Ground-state phase diagram of the Ising model on the Shastry–Sutherland lattice

The infinite Shastry–Sutherland lattice has sites (1,−2), (−2,−1), (2,1), (−1,2), repeated with periods (6,0) and (0,6), with metric R² = x² + y². Each site has a spin σ = ±1, and H = Σ J σᵢσⱼ, counting each pair once, with couplings labelled by symmetry class.

class | R² | example | pairs per site
1 | 8 | (4,−1) to (2,1) | 1/2
2 | 10 | (2,1) to (−1,2) | 2
6 | 36 | (−4,1) to (2,1) | 2

Bound the ground-state energy per site, E₀, for all real J₁, J₂ and J₆.

With spatial averages C = ⟨σᵢσⱼ⟩, the energy per site is E = (1/2)J₁C₁ + 2J₂C₂ + 2J₆C₆. An inequality that holds in every state of a small cluster can be averaged over all the cluster's symmetry images. That makes it a linear constraint on these moments in any configuration, periodic or not. Below, a, b, c, … are the values on a cluster's sites, in order, and brackets give the classes of their pairs.

On the triangle a (1,−2), b (2,1), c (1,4) [ab, bc in class 2; ac in 6], ⟨(a−b+c)²⟩ = 3 − 4C₂ + 2C₆ ≥ 1, as the sum is odd, so L₁ = 1 − 2C₂ + C₆ ≥ 0.
On the sites of L₁, (a+b+c)² ≥ 1 gives L₂ = 1 + 2C₂ + C₆ ≥ 0.
On the triangle a (2,1), b (−1,2), c (1,4) [bc in 1; ab, ac in 2], (b+c−a)² ≥ 1 gives L₃ = 1 + C₁ − 2C₂ ≥ 0.
On the sites of L₃, (a+b+c)² ≥ 1 gives L₄ = 1 + C₁ + 2C₂ ≥ 0.

These, with the obvious 1 − C₁ ≥ 0 and 1 − C₆ ≥ 0, enclose a polytope with 5 vertices. As E is linear, its least value at a vertex bounds E₀ from below.

vertex | k with Lₖ = 0 | C₁ | C₂ | C₆ | E
I | 1, 3 | 1 | 1 | 1 | (J₁ + 4J₂ + 4J₆)/2
II | 2, 4 | 1 | −1 | 1 | (J₁ − 4J₂ + 4J₆)/2
III | 3, 4 | −1 | 0 | 1 | (4J₆ − J₁)/2
IV | 1, 2 | 1 | 0 | −1 | (J₁ − 4J₆)/2
V | 1, 2, 3, 4 | −1 | 0 | −1 | (−J₁ − 4J₆)/2

Periodic structures realize these:
I: σ = +1 everywhere.
II: σ = −1 only where x ≡ 1 mod 2 (4-site cell).
III: σ = −1 only where x ≡ 2 mod 3 (4-site cell).
IV: σ = −1 only where x − y ≡ 1 mod 4 (8-site cell).
V: σ = −1 only where 3x + y ≡ 1, 11 mod 12 (8-site cell).

As all 5 are realized, the bound is always exact. A realized vertex is a ground state wherever no adjacent vertex (in brackets) is lower:
I: J₂ ≤ 0 (II), J₁ + 2J₂ ≤ 0 (III), J₂ + 2J₆ ≤ 0 (IV), J₁ + 2J₂ + 4J₆ ≤ 0 (V).
II: J₂ ≥ 0 (I), 2J₂ ≥ J₁ (III), J₂ ≥ 2J₆ (IV), 2J₂ ≥ J₁ + 4J₆ (V).
III: J₁ + 2J₂ ≥ 0 (I), J₁ ≥ 2J₂ (II), J₆ ≤ 0 (V).
IV: J₂ + 2J₆ ≥ 0 (I), 2J₆ ≥ J₂ (II), J₁ ≤ 0 (V).
V: J₁ + 2J₂ + 4J₆ ≥ 0 (I), J₁ + 4J₆ ≥ 2J₂ (II), J₆ ≥ 0 (III), J₁ ≥ 0 (IV).

The last table starts from the box in which each moment has its own range, and admits the Lₖ by cluster size. It counts the region's vertices and those that a structure realizes. The searches whose results were kept took 0.4 s.

inequalities | vertices | realized | relative volume
none | 8 | 2 | 3.00
up to 3 sites | 5 | 5 | 1.00